Choosing moments to bound the energy of the cation of acrylic acid in the Hubbard model

The neutral parent is C₃H₄O₂, with the SMILES C=CC(=O)O. Its five heavy atoms, numbered in that order, have one π orbital each, and the four bonds are 1–2–3–4 and 3–5. The Hamiltonian is H = −t Σ hᵢⱼ + Σ εᵢnᵢ + U Σ nᵢ↑nᵢ↓, where hᵢⱼ = Σσ (c†ᵢσ cⱼσ + h.c.) hops along a bond. Here t = 1 and U = 1.5, so energies are in units of t. The site energy εᵢ is −1 on oxygen 4, −2.75 on oxygen 5, and 0 elsewhere.

E₀ is the lowest energy of this finite lattice model with five π electrons. Which of 10 families of constraints raise a lower bound on it most?

Bounds are rounded outwards (lower ones down, upper ones up), and in the table of candidates, shares between 1.5% and 2% are rounded down. Unless stated otherwise, gaps and percentages come from the printed numbers.

The Hückel levels are −3.173, −1.639, −1, 0.446 and 1.615, so five free electrons leave an open shell, with one in the orbital at −1, at a total of −10.62. With the interaction, the best determinant found gives E₀ ≤ −8.466228, and a numerical eigenvector of spin 1/2 over 100 determinants gives E₀ ≤ −8.568375. Their difference, 0.102147, serves as the correlation energy.

A ground state chosen with total Sᶻ = ½ makes the matrix ⟨A†B⟩ positive semidefinite for A, B in any list of operators, and has ⟨A†(Σnᵢ − 5)⟩ = ⟨A†(Sᶻ − ½)⟩ = 0, so the least ⟨H⟩ under these conditions is a lower bound. The first list has 1, cᵢσ, nᵢ, nᵢ↑nᵢ↓, cᵢ↑cᵢ↓, the spins Sᵢ and their adjoints. There are 145 unknown moments, and the bound is −9.316610. No state has the optimal moments found. They make atom 4 empty, single and double with probabilities p₀ = 0.000, p₁ = 1.000 and p₂ = 0.000, for which Cauchy–Schwarz limits |⟨h₃₄⟩| to √(8p₁)(√p₀ + √p₂) = 0.00, yet they have 1.20.

At atom 3 the equations of motion are
  [c₃↑, H] = −c₂↑ − c₄↑ − c₅↑ + 1.5n₃↓c₃↑,
  [n₃↓c₃↑, H] = 1.5n₃↓c₃↑ − (n₃↓c₂↑ − S⁻₃c₂↓ + c†₂↓c₃↑c₃↓) − (n₃↓c₄↑ − S⁻₃c₄↓ + c†₄↓c₃↑c₃↓) − (n₃↓c₅↑ − S⁻₃c₅↓ + c†₅↓c₃↑c₃↓).
They suggest some of these 10 candidates, each taken together with adjoints, spin-rotated images and i ↔ j:
- Hubbard operators: nᵢ↓cᵢ↑ on the 5 atoms
- hops: Σσ c†ᵢσ cⱼσ on the 4 bonds
- triplet pairs: cᵢ↑cⱼ↑ on the 4 bonds
- spin-dressed electrons: Sᶻᵢcⱼ↑ + S⁻ᵢcⱼ↓ on the 4 bonds
- charge-dressed electrons: nᵢcⱼ↑ on the 4 bonds
- electron triples: cᵢ↑cᵢ↓cⱼ↑ on the 4 bonds
- distant spin dressings: Sᶻᵢcₖ↑ + S⁻ᵢcₖ↓ on the 4 pairs i, k two bonds apart
- distant charge dressings: nᵢcₖ↑ on the 4 pairs i, k two bonds apart
- three-site operators: the spin-½ parts of c†cc, one factor per atom, on the 4 connected triples
- stationarity conditions: ⟨[H, A†B]⟩ = 0, true of any eigenstate, for A and B of the form cᵢ↑ or nᵢ↓cᵢ↑

Each round tries every candidate left. The table gives the share of the remaining gap that it closes, and the best is kept. A row ends when its family is kept. We stop after four rounds. Figures for sets whose bounds aren't printed use unrounded values.

candidate | round 1 | round 2 | round 3 | round 4
Hubbard operators | 86%
hops | 33% | 0% | 11% | 11%
triplet pairs | 0.2% | 0% | 0.1% | 5%
spin-dressed electrons | <0.1% | 77%
charge-dressed electrons | 40% | 64% | 63% | 84%
electron triples | 0% | 0% | 1.6% | 13%
distant spin dressings | 0.1% | 34% | 43% | 67%
distant charge dressings | 8% | 10% | 19% | 57%
three-site operators | 0% | 33% | 73%
stationarity conditions | 0% | 11% | 16% | 30%

round | added | moments | largest block | seconds for the kept set | E₀ ≥ | gap/correlation energy
1 | Hubbard operators | 205 | 14 | 0.06 | −8.669602 | 99%
2 | spin-dressed electrons | 353 | 18 | 0.2 | −8.591481 | 23%
3 | three-site operators | 1089 | 42 | 4.1 | −8.574537 | 6.0%
4 | charge-dressed electrons | 1237 | 50 | 5.6 | −8.569385 | 0.99%

The spin-dressed electrons work together with the Hubbard operators: they raise the bound by under 0.001 in round 1, but by 0.078121 in round 2. Once the spin-dressed electrons are in, the gain from charge-dressed electrons falls from 0.065 to 0.015. Leaving one family out of the final set multiplies its gap by 26 (Hubbard operators), 11 (spin-dressed electrons), 8.4 (three-site operators) and 6.1 (charge-dressed electrons).

Here are some uncertified moments of the optima found, beside the trial state's. Spin correlations are left out where the energy needn't fix them yet.

moment | round 1 | round 2 | round 4 | trial state
⟨n₁⟩ | 0.696 | 0.669 | 0.666 | 0.666
⟨n₂⟩ | 0.795 | 0.808 | 0.814 | 0.815
⟨n₃⟩ | 0.700 | 0.696 | 0.690 | 0.690
⟨n₄⟩ | 1.007 | 1.018 | 1.017 | 1.017
⟨n₅⟩ | 1.802 | 1.809 | 1.813 | 1.813
⟨n₁↑n₁↓⟩ | 0.031 | 0.048 | 0.052 | 0.052
⟨n₂↑n₂↓⟩ | 0.085 | 0.114 | 0.123 | 0.123
⟨n₃↑n₃↓⟩ | 0.069 | 0.089 | 0.091 | 0.091
⟨n₄↑n₄↓⟩ | 0.104 | 0.125 | 0.129 | 0.130
⟨n₅↑n₅↓⟩ | 0.806 | 0.813 | 0.818 | 0.818
⟨h₁₂⟩ | 1.352 | 1.349 | 1.368 | 1.370
⟨h₂₃⟩ | 0.926 | 0.977 | 0.975 | 0.974
⟨h₃₄⟩ | 1.128 | 1.122 | 1.113 | 1.112
⟨h₃₅⟩ | 0.942 | 0.933 | 0.931 | 0.931
⟨S₁·S₂⟩ | – | −0.217 | −0.221 | −0.222
⟨S₂·S₃⟩ | – | −0.109 | −0.104 | −0.103
⟨S₃·S₄⟩ | – | −0.178 | −0.172 | −0.171
⟨S₃·S₅⟩ | – | −0.090 | −0.092 | −0.092

With the multipliers checked in interval arithmetic, the families kept give −8.569385 ≤ E₀ ≤ −8.568375.